Temple's bound for HeH₅⁶⁺ as a piece of the triangular lattice

Nuclei 1–6, of charges 1, 1, 1, 1, 1, 2, are fixed in the xy plane at (0,0), (2,0), (2,2), (3,1), (5,1) and (7,1), with x in units of 0.3 and y in units of 0.3√3. An electron in ℝ³, at distances r₁, …, r₆ from them, has H = −½Δ − 1/r₁ − … − 1/r₅ − 2/r₆ in atomic units. We enclose its ground energy E from a trial function's mean ⟨H⟩ and variance σ².

Bounds are rounded outwards (lower ones down, upper ones up), and gaps come from the printed numbers. Each basis's ⟨H⟩ and Eckart's numerator are rounded up, and ρ and Eckart's denominator down.

The point group is Cs, and no two sites are equivalent. The distances, which the sums use unrounded, are
site | to 1 | to 2 | to 3 | to 4 | to 5 | to 6 | others' charge/distance, summed | ⟨H⟩ in its 1s orbital
1 | 0 | 0.6 | 1.2 | 1.04 | 1.59 | 2.16 | 5.02 | −4.19
2 | 0.6 | 0 | 1.04 | 0.6 | 1.04 | 1.59 | 6.52 | −4.78
3 | 1.2 | 1.04 | 0 | 0.6 | 1.04 | 1.59 | 5.68 | −4.59
4 | 1.04 | 0.6 | 0.6 | 0 | 0.6 | 1.2 | 7.63 | −5.14
5 | 1.59 | 1.04 | 1.04 | 0.6 | 0 | 0.6 | 7.55 | −5.09
6 | 2.16 | 1.59 | 1.59 | 1.2 | 0.6 | 0 | 4.22 | −5.86

The ground state has no node, so the group leaves it unchanged, and all trial functions below are invariant too. If ρ is at most the next level of that symmetry, then ⟨(H−E)(H−ρ)⟩ ≥ 0, so E ≥ ⟨H⟩ − σ²/(ρ − ⟨H⟩) once ⟨H⟩ < ρ. Birman–Schwinger with N Sturmian shells on each of the 6 sites and a bounded tail certifies these floors under the first three such levels:
N | lowest | second | third | time
2 | −7.78 | −6.78 | −5.27 | 50 ms
4 | −7.14 | −5.76 | −4.30 | 70 ms
6 | −7.09 | −5.63 | −4.23 | 0.2 s
8 | −7.08 | −5.60 | −4.22 | 1.1 s
10 | −7.068 | −5.587 | −4.212 | 4.5 s
So take ρ = −5.59.

As a first trial function u, add up
e^(−0.6r₁²) + e^(−5r₁²);
−3e^(−0.6r₂²) + 4e^(−5r₂²);
−3e^(−0.6r₃²) + 3e^(−5r₃²);
10e^(−0.6r₄²) + 8e^(−5r₄²);
9e^(−5r₅²);
7e^(−5r₆²).
With T = −½Δ and V = T − H, normalized u has ⟨T⟩ = 2.10, ⟨V⟩ = 9.00, ‖Tu‖² = 13.31, 2⟨Tu,Vu⟩ = 53.84 and ⟨V²⟩ = 92.48. So ⟨H⟩ is in [−6.91, −6.90] and σ² = ‖Hu‖² − ⟨H⟩² ≈ 13.31 − 53.84 + 92.48 − 47.65, from unrounded integrals, is at most 4.30, which gives E ≥ −6.91 − 4.30/1.31 ≥ −10.2.

Now give each site Gaussians with exponents 0.12×2.5ʲ, j = 0–31 for s, 1–10 for p, 1–6 for d and 2–4 for f, and keep their combinations of that symmetry; the interval integrals take 21 s. Temple uses the Ritz vector, and Lehmann's bound is Temple's maximized over the basis, which grows in j or in angular momentum, whichever gives the smaller σ². The split is the percentage of σ² within 0.05 of a site, from 0.05 to 0.5, and beyond 0.5 (uncertified).
basis | size | ⟨H⟩ | σ² ≤ | split | Temple | Lehmann | its gap/(−E)
s, j≤3 | 24 | −6.935 | 4.07 | 36/53/11 | −9.97 | −9.46 | 36%
s, j≤6 | 42 | −7.054 | 1.91 | 82/17/1 | −8.36 | −7.97 | 13%
s, j≤10 | 66 | −7.057 | 0.431 | 77/20/3 | −7.36 | −7.29 | 3.3%
s, j≤15 | 96 | −7.0573 | 0.131 | 27/64/9 | −7.147 | −7.140 | 1.2%
sp, j≤15 | 216 | −7.0622 | 0.0422 | 82/15/3 | −7.091 | −7.085 | 0.32%
sp, j≤20 | 246 | −7.06223 | 0.0114 | 34/55/11 | −7.0700 | −7.0691 | 0.097%
spd, j≤20 | 354 | −7.06241 | 0.00367 | 97/2/1 | −7.0650 | −7.0648 | 0.034%
spd, j≤25 | 384 | −7.062412 | 0.000504 | 74/16/10 | −7.06276 | −7.06273 | 0.0045%
spd, j≤31 | 420 | −7.0624126 | 0.000171 | 25/46/29 | −7.062529 | −7.062506 | 0.0013%
spdf, j≤31 | 492 | −7.0624138 | 0.000121 | 32/50/18 | −7.062496 | −7.062481 | 0.00095%
In the last row Temple's bound is 0.000121/1.47 ≈ 8.2×10⁻⁵ under ⟨H⟩, and beats the Sturmian floor −7.068.

Raising the top exponent from 1.1×10⁷ to 1.1×10⁹ divides σ² by 7.3 and lifts Temple's bound by 0.0022, while the unrounded ⟨H⟩ moves by less than 10⁻⁹. A missing cusp costs variance in proportion to (charge × ψ)² at the site. The best ψ has |ψ| = 0.26 at {1}, |ψ| = 0.62 at {2}, |ψ| = 0.49 at {3}, |ψ| = 1.0 at {4}, |ψ| = 1.1 at {5} and |ψ| = 0.95 at {6}, which, counting every site, predicts shares of 1%, 6%, 4%, 15%, 19% and 55%; within 0.05 of the sites, the row spd, j≤20 has 1%, 6%, 4%, 16%, 18% and 55%.

Leaving out some of the 492 functions moves the two unrounded bounds as follows:
left out | ⟨H⟩ rises by | Lehmann falls by
j>10 | 1.1×10⁻⁵ | 0.16
exponents up to 0.3 | 4.7×10⁻⁶ | 3.8×10⁻⁵
p | 0.00018 | 0.0093
d | 7.5×10⁻⁵ | 0.0029
f | 1.2×10⁻⁶ | 2.5×10⁻⁵
those on {1} | 0.00037 | 0.0031
those on {2} | 0.0018 | 0.0096
those on {3} | 0.0012 | 0.014
those on {4} | 0.0050 | 0.045
those on {5} | 0.0053 | 0.064
those on {6} | 0.015 | 0.010

With ρ = −6.78 from N = 2, Temple's last gap would be 0.00043 in place of 8.2×10⁻⁵. Lehmann's method with two levels under ρ = −4.22 gives E ≥ −7.062449. Its floor for the second level of this symmetry, with the second Ritz value, puts that level in [−5.574709, −5.574612], which is [1.48770, 1.48784] above E. By Eckart's inequality, at most (⟨H⟩ − E)/(ρ − E) ≤ 3.6×10⁻⁵/1.47 ≤ 2.5×10⁻⁵ of the last Ritz vector's squared norm lies outside the true state. Altogether −7.062449 ≤ E ≤ −7.0624138.